Handy–Bessis bounds for the asymmetric double well x⁴ + 2x³ − 8x² − 0.1x

A particle on the whole line has H = ½p² + V, with V = x⁴ + 2x³ − 8x² − 0.1x and ħ = m = 1. V has a local minimum of −45.0 at x ≈ −2.88; a local minimum of −6.49 at x ≈ 1.39; a local maximum of 3.12×10⁻⁴ at x ≈ −0.00624. Bound the lowest level, E₀.

Bounds, including derived ones, are rounded outwards (lower ones down, upper ones up). Widths come from the printed numbers.

The lowest state has no node, so μₜ = ∫xᵗψ dx are the moments of a positive measure. For a test function h, (H − E)h = R with
  R = −0.5h″ + (x⁴ + 2x³ − 8x² − 0.1x − E)h.
At E = E₀, ∫Rψ dx = 0. Taking h = xᵗ gives
  μₜ₊₄ + 2μₜ₊₃ − 8μₜ₊₂ − 0.1μₜ₊₁ − Eμₜ − 0.5t(t − 1)μₜ₋₂ = 0
With μ₀ = 1, in terms of E, μ₁, μ₂ and μ₃,
  μ₄ = E + 0.1μ₁ + 8μ₂ − 2μ₃
  μ₅ = −2E − 0.2μ₁ + Eμ₁ − 15.9μ₂ + 12μ₃
  μ₆ = 1 + 12E + 1.2μ₁ − 2Eμ₁ + 95.8μ₂ + Eμ₂ − 39.9μ₃
  μ₇ = −2 − 39.9E − 0.99μ₁ + 12Eμ₁ − 318μ₂ − 2Eμ₂ + 175.6μ₃ + Eμ₃

Their Hankel matrix must be positive. For instance,
  μ₂μ₄ − μ₃² = Eμ₂ + 0.1μ₁μ₂ + 8μ₂² − 2μ₂μ₃ − μ₃² ≥ 0
Where that fails, some h has R > 0, which the integral above forbids at E₀. At E = −43.5,
  h = x⁴ + 11x³ + 44x² + 75.7x + 47.8
  h″ = 12x² + 66x + 88
  R = x⁸ + 13x⁷ + 58x⁶ + 75.6x⁵ − 110.4x⁴ − 35.9x³ + 1518.03x² + 3255.17x + 2035.3
R is positive, with minimum 0.067 at x ≈ −2.92. As h > 0 too, the local energy E + R/h exceeds E, and E₀ > −43.5 (Barta).
At E = −39.4,
  h = x⁶ + 17x⁵ + 118x⁴ + 427.5x³ + 852.5x² + 888.9x + 380.05
  h″ = 30x⁴ + 340x³ + 1416x² + 2565x + 1705
  R = x¹⁰ + 19x⁹ + 144x⁸ + 527.4x⁷ + 801.2x⁶ − 168.1x⁵ − 70.7x⁴ + 10237.15x³ + 29751.21x² + 33702.155x + 14121.47
R is positive, with minimum 0.028 at x ≈ −2.45. Here h changes sign at x ≈ −3.64 and −2.23. Kept only where h < 0, so that hR < 0, the test function is a trial state of energy below E, so E₀ < −39.4.
The table has the best bounds found as more moments are used, each with an exactly checked h. Diagonalization guides the search for E. The interval's width is relative to the first excitation energy, E₁ − E₀ ≈ 6.78.

moments up to | matrix size | E₀ | width | seconds
x⁴ | 3 | ≥ −45.1 | — | 0.02
x⁶ | 4 | ≥ −45.1 | — | 0.02
x⁸ | 5 | ≥ −43.0 | — | 0.03
x¹⁰ | 6 | [−42.9, −40.0] | 0.43 | 0.03
x¹² | 7 | [−42.00, −40.5] | 0.22 | 0.04
x¹⁴ | 8 | [−41.85, −41.28] | 0.084 | 0.04
x¹⁶ | 9 | [−41.71, −41.46] | 0.037 | 0.05
x²⁰ | 11 | [−41.607, −41.563] | 0.0065 | 0.08
x²⁴ | 13 | [−41.5813, −41.5730] | 0.0012 | 0.1
x²⁸ | 15 | [−41.5769, −41.5751] | 2.7×10⁻⁴ | 0.1
x³² | 17 | [−41.57649, −41.57611] | 5.6×10⁻⁵ | 0.2
x⁴⁰ | 21 | [−41.576336, −41.576318] | 2.7×10⁻⁶ | 0.6

Any positive factor may multiply both the measure and the test function, which changes the recursion. With moments up to x¹⁴, and factors scaled to the diagonalized state's size:

factor | E₀ | width
exp(−0.01x²) | [−41.84, −41.27] | 0.084
exp(−0.03x²) | [−41.81, −41.24] | 0.084
exp(−0.08x²) | [−41.75, −41.18] | 0.084

With the factor exp(−0.08x²),
  R = −0.5h″ + 0.16xh′ + (x⁴ + 2x³ − 8.0128x² − 0.1x + 0.08 − E)h
  μₜ₊₄ + 2μₜ₊₃ − 8.0128μₜ₊₂ − 0.1μₜ₊₁ + [0.08(2t + 1) − E]μₜ − 0.5t(t − 1)μₜ₋₂ = 0
At E = −43,
  h = x⁶ + 10x⁵ + 40x⁴ + 114x³ + 330x² + 634x + 481
  h′ = 6x⁵ + 50x⁴ + 160x³ + 342x² + 660x + 634
  h″ = 30x⁴ + 200x³ + 480x² + 684x + 660
  R = x¹⁰ + 12x⁹ + 51.9872x⁸ + 113.772x⁷ + 280.528x⁶ + 815.3408x⁵ + 827.176x⁴ + 714.7248x³ + 10164.4432x² + 27024.06x + 20391.48
R is positive, with minimum 0.43 at x ≈ −2.91. Also h > 0, so E₀ > −43.
At E = −40.6,
  h = x⁸ + 18x⁷ + 136x⁶ + 560x⁵ + 1365x⁴ + 2000.5x³ + 1707x² + 776.2x + 152.6
  h′ = 8x⁷ + 126x⁶ + 816x⁵ + 2800x⁴ + 5460x³ + 6001.5x² + 3414x + 776.2
  h″ = 56x⁶ + 756x⁵ + 4080x⁴ + 11200x³ + 16380x² + 12003x + 3414
  R = x¹² + 20x¹¹ + 163.9872x¹⁰ + 687.6696x⁹ + 1435.4192x⁸ + 982.132x⁷ + 349.568x⁶ + 10874.8936x⁵ + 42188.9004x⁴ + 70655.54464x³ + 60496.62672x² + 25683.248x + 4500.768
R is positive, with minimum 0.047 at x ≈ −2.48. Here h changes sign at x ≈ −3.47 and −2.09, so E₀ < −40.6.

moments up to | E₀ with this factor | width | seconds
x⁴ | ≥ −45.1 | — | 0.01
x⁶ | [−44.9, 0.4] | 6.7 | 0.03
x⁸ | [−43.1, −8.0] | 5.2 | 0.03
x¹⁰ | [−42.6, −39.1] | 0.52 | 0.03
x¹² | [−42.2, −40.9] | 0.19 | 0.04
x¹⁴ | [−41.75, −41.18] | 0.084 | 0.04
x¹⁶ | [−41.73, −41.50] | 0.034 | 0.06
x²⁰ | [−41.601, −41.561] | 0.0059 | 0.07
x²⁴ | [−41.5789, −41.5716] | 0.0011 | 0.1
x²⁸ | [−41.5769, −41.5754] | 2.2×10⁻⁴ | 0.1
x³² | [−41.57654, −41.57623] | 4.6×10⁻⁵ | 0.2
x⁴⁰ | [−41.5763305, −41.576318] | 1.8×10⁻⁶ | 0.5

Let E* be the lowest level for V = x⁴ + 2x³ − 4x² − 0.1x. With test functions exp(−0.08x²) h,
  R = −0.5h″ + 0.16xh′ + (x⁴ + 2x³ − 4.0128x² − 0.1x + 0.08 − E)h
  μₜ₊₄ + 2μₜ₊₃ − 4.0128μₜ₊₂ − 0.1μₜ₊₁ + [0.08(2t + 1) − E]μₜ − 0.5t(t − 1)μₜ₋₂ = 0
  μ₄ = (−100 + 1250E + 125μ₁ + 5016μ₂ − 2500μ₃)/1250
  μ₅ = (200 − 2500E − 550μ₁ + 1250Eμ₁ − 9907μ₂ + 10016μ₃)/1250
  μ₆ = (280450 + 6260000E + 1001000μ₁ − 1562500Eμ₁ + 24651378μ₂ + 781250Eμ₂ − 18711875μ₃)/781250
At E = −16.3,
  h = x⁴ + 10x³ + 35x² + 50x + 26
  h′ = 4x³ + 30x² + 70x + 50
  h″ = 12x² + 60x + 70
  R = x⁸ + 12x⁷ + 50.9872x⁶ + 79.772x⁵ + 1.572x⁴ + 16.46x³ + 469.1672x² + 794.4x + 390.88
R is positive, with minimum 0.12 at x ≈ −2.36. Also h > 0, so E* > −16.3.
At E = −11,
  h = x⁶ + 14x⁵ + 77x⁴ + 210x³ + 299x² + 217x + 66.2
  h′ = 6x⁵ + 70x⁴ + 308x³ + 630x² + 598x + 217
  h″ = 30x⁴ + 280x³ + 924x² + 1260x + 598
  R = x¹⁰ + 16x⁹ + 100.9872x⁸ + 307.7208x⁷ + 420.6544x⁶ + 130.932x⁵ + 166.8128x⁴ + 1519.3224x³ + 2659.25264x² + 1802.46x + 434.496
R is positive, with minimum 0.27 at x ≈ −1.62. Here h changes sign at x ≈ −2.98 and −1.44, so E* < −11.
Moments up to x⁴⁰ put E* in [−14.637511, −14.637496], and E* − E₀ in [26.9388070, 26.9388345].